Second-order bounds on the Al–Br spin correlation in AlBr

AlBr has a bond of 2.34 Å, with z pointing from Al to Br. Ĥ is the Coulomb Hamiltonian of 10 electrons (38 more are frozen) in 8 orbitals: 10σ² 11σ² 5π⁴ 12σ² of Hartree–Fock (RHF) in cc-pVTZ, and the 3 virtual combinations closest to the STO-3G space. Its rounded integrals define a finite-basis problem, not the continuum one. Energies are in Eh, with totals counted from E(RHF) = −2814.453 Eh. The Fock levels are 10σ −0.984 (95% on Br), 11σ −0.510 (63% on Br), 5π −0.415 (97% on Br), 12σ −0.329 (77% on Al), 6π 0.234 (97% on Al) and 13σ 0.376 (80% on Al). Percentages are uncertified weights of orbitals on atoms and, below, of vectors in excitations i → a of the RHF determinant (only the largest are listed).

ψ is the lowest of 328 ¹A₁ states (in C₂v), and A is the Al–Br spin correlation, the scalar product of the valence spins on the two atoms. Operators are projected on these states. Atomic orbitals are the valence STO-3G functions, projected on the active orbitals and Löwdin-orthogonalized. Enclose ⟨A⟩ in ψ with a width quadratic in the error of the trial states φ: configuration interaction truncated by excitation rank. A sharp floor under the second level may be used. Bounds are rounded outwards. Widths are taken from the printed bounds; other table entries, intermediate steps and diagnostics use unrounded values.

As exceptions, shares of the width and ratios quoted in the text come from the printed numbers. The bound s on the sine of φ's angle to ψ is rounded up.

On the ¹A₁ states, verified factorizations give A₋ = −3.75 ≤ A ≤ A₊ = 0. The second ¹A₁ level (92% 5π → 6π), rounded down, is β = 0.376. A verified Cholesky factorization of Ĥ − β plus a rank-one term proves that only ψ lies below it (this step needs the whole matrix, and is not timed below). Let E and a be the means in φ, r = (Ĥ − E)φ, σ = ‖r‖ and f = (A − a)φ. By Temple and Eckart, the sine of φ's angle to ψ is at most s = σ/√(σ² + (β − E)²).

For x ⊥ φ, subtracting [Ĥ, |x⟩⟨φ| − |φ⟩⟨x|] from A leaves ⟨A⟩ unchanged since ψ is an eigenstate (the hypervirial theorem). In φ, the mean becomes a′ = a − 2⟨r, x⟩ and the spread ρ = ‖f − Kx‖, where K is Ĥ − E projected off φ. Splitting ψ along and across φ then puts ⟨A⟩ between a′ ∓ 2sρ + s²(A∓ − a′ ∓ 2σ‖x‖), and solving Kx ≈ f removes the term linear in s.

CISDT has E = −0.0241 and σ = 0.01826, so s = 0.01826/√(0.01826² + 0.4001²) ≈ 0.0456. It has a = −0.37224, ‖f‖ = 0.4707 and ⟨r, f⟩ = 0.000506. On f, K has mean 0.83199 and root mean square 0.92890, so the best multiple is x = (0.83199/0.92890²) f = 0.964 f, with ρ = 0.4707×√(1 − (0.83199/0.92890)²) ≈ 0.209. With x minimizing ρ among m vectors f, Kf, …:
m | ms | ρ | ‖x‖ | a′ | 2sρ | lower | upper
0 | – | 0.471 | 0 | −0.37224 | 0.0429 | −0.423 | −0.328
1 | 1 | 0.209 | 0.454 | −0.37321 | 0.0191 | −0.400 | −0.353
2 | 5 | 0.0975 | 0.647 | −0.37329 | 0.00889 | −0.390 | −0.363
4 | 8 | 0.0274 | 0.734 | −0.37332 | 0.00250 | −0.383 | −0.369
8 | 12 | 0.00532 | 0.748 | −0.37333 | 0.000485 | −0.3809 | −0.3720
16 | 16 | 0.000142 | 0.749 | −0.37332 | 1.30×10⁻⁵ | −0.3805 | −0.3724

At m = 8 the bounds are −0.37333 − 0.000485 − 0.00208×(3.377 + 0.027) and −0.37333 + 0.000485 + 0.00208×(0.373 + 0.027). The two terms in ρ are then 11% of the width, against 90% at m = 0. The last x is 53% 5π → 6π, 15% 11σ → 13σ and 12% 12σ → 13σ, and its largest contributions to a′ − a are −0.00061 (11σ² 12σ² → 6π² 13σ²), −0.00013 (11σ 5π 12σ² → 6π³ 13σ) and −0.00011 (10σ 11σ 12σ² → 6π² 13σ²).

Diagonalization gives −0.3733360, from which these errors are counted. Each row uses the first m within 15% of its best width, and the last column divides its width by 0.0364, the distance from RHF's −0.3369 to the uncertified true −0.3733 (A₋ or A₊ marks a bound no better than that):
φ | dimension | σ | s | error of a | of the last a′ | width at m = 0 | m used | lower | upper | relative width
RHF | 1 | 0.152 | 0.376 | 0.036 | −0.0015 | 1.2 | 4 | −0.91 | −0.26 | 18
CISD | 44 | 0.0308 | 0.0767 | 0.0012 | 9.7×10⁻⁵ | 0.18 | 8 | −0.395 | −0.369 | 0.71
CISDT | 127 | 0.0183 | 0.0456 | 0.0011 | 1.1×10⁻⁵ | 0.095 | 8 | −0.3809 | −0.3720 | 0.24
CISDTQ | 251 | 0.00326 | 0.00816 | 2.1×10⁻⁶ | 5.3×10⁻⁷ | 0.017 | 16 | −0.37357 | −0.37330 | 0.0074
CISDTQ5 | 309 | 0.000157 | 0.000393 | 7.7×10⁻⁸ | <10⁻⁸ | 0.00075 | 32 | −0.3733365 | −0.3733359 | 1.6×10⁻⁵

From CISD to CISDTQ5, s falls 200-fold, the plain width 240-fold and the corrected one 43000-fold. The RHF value, −0.33694604, is first excluded by CISD, and CISDTQ5 proves that correlation in this space lowers ⟨A⟩ by 0.0363898 to 0.0363905. ⟨A⟩ is negative, as RHF is the first to prove.

Changing Al–Br from 2.34 Å, with new orbitals, CISDTQ5 gives:
Al–Br | RHF | range | s | m | ρ | a′ | lower | upper
2.00 Å | −0.44 | [−3.75, 0] | 0.00087 | 16 | 5.7×10⁻⁵ | −0.4796617 | −0.4796643 | −0.4796612
2.70 Å | −0.252 | [−3.75, 0] | 0.00030 | 32 | 5.6×10⁻⁹ | −0.2825171 | −0.2825175 | −0.2825170
3.20 Å | −0.163 | [−3.75, 0] | 0.00027 | 32 | 1.0×10⁻⁸ | −0.1824951 | −0.1824954 | −0.1824951
3.70 Å | −0.102 | [−3.75, 0] | 0.00014 | 32 | 1.3×10⁻⁸ | −0.1103403 | −0.1103404 | −0.1103403

So ⟨A⟩ rises at each step from 2.00 Å to 3.70 Å.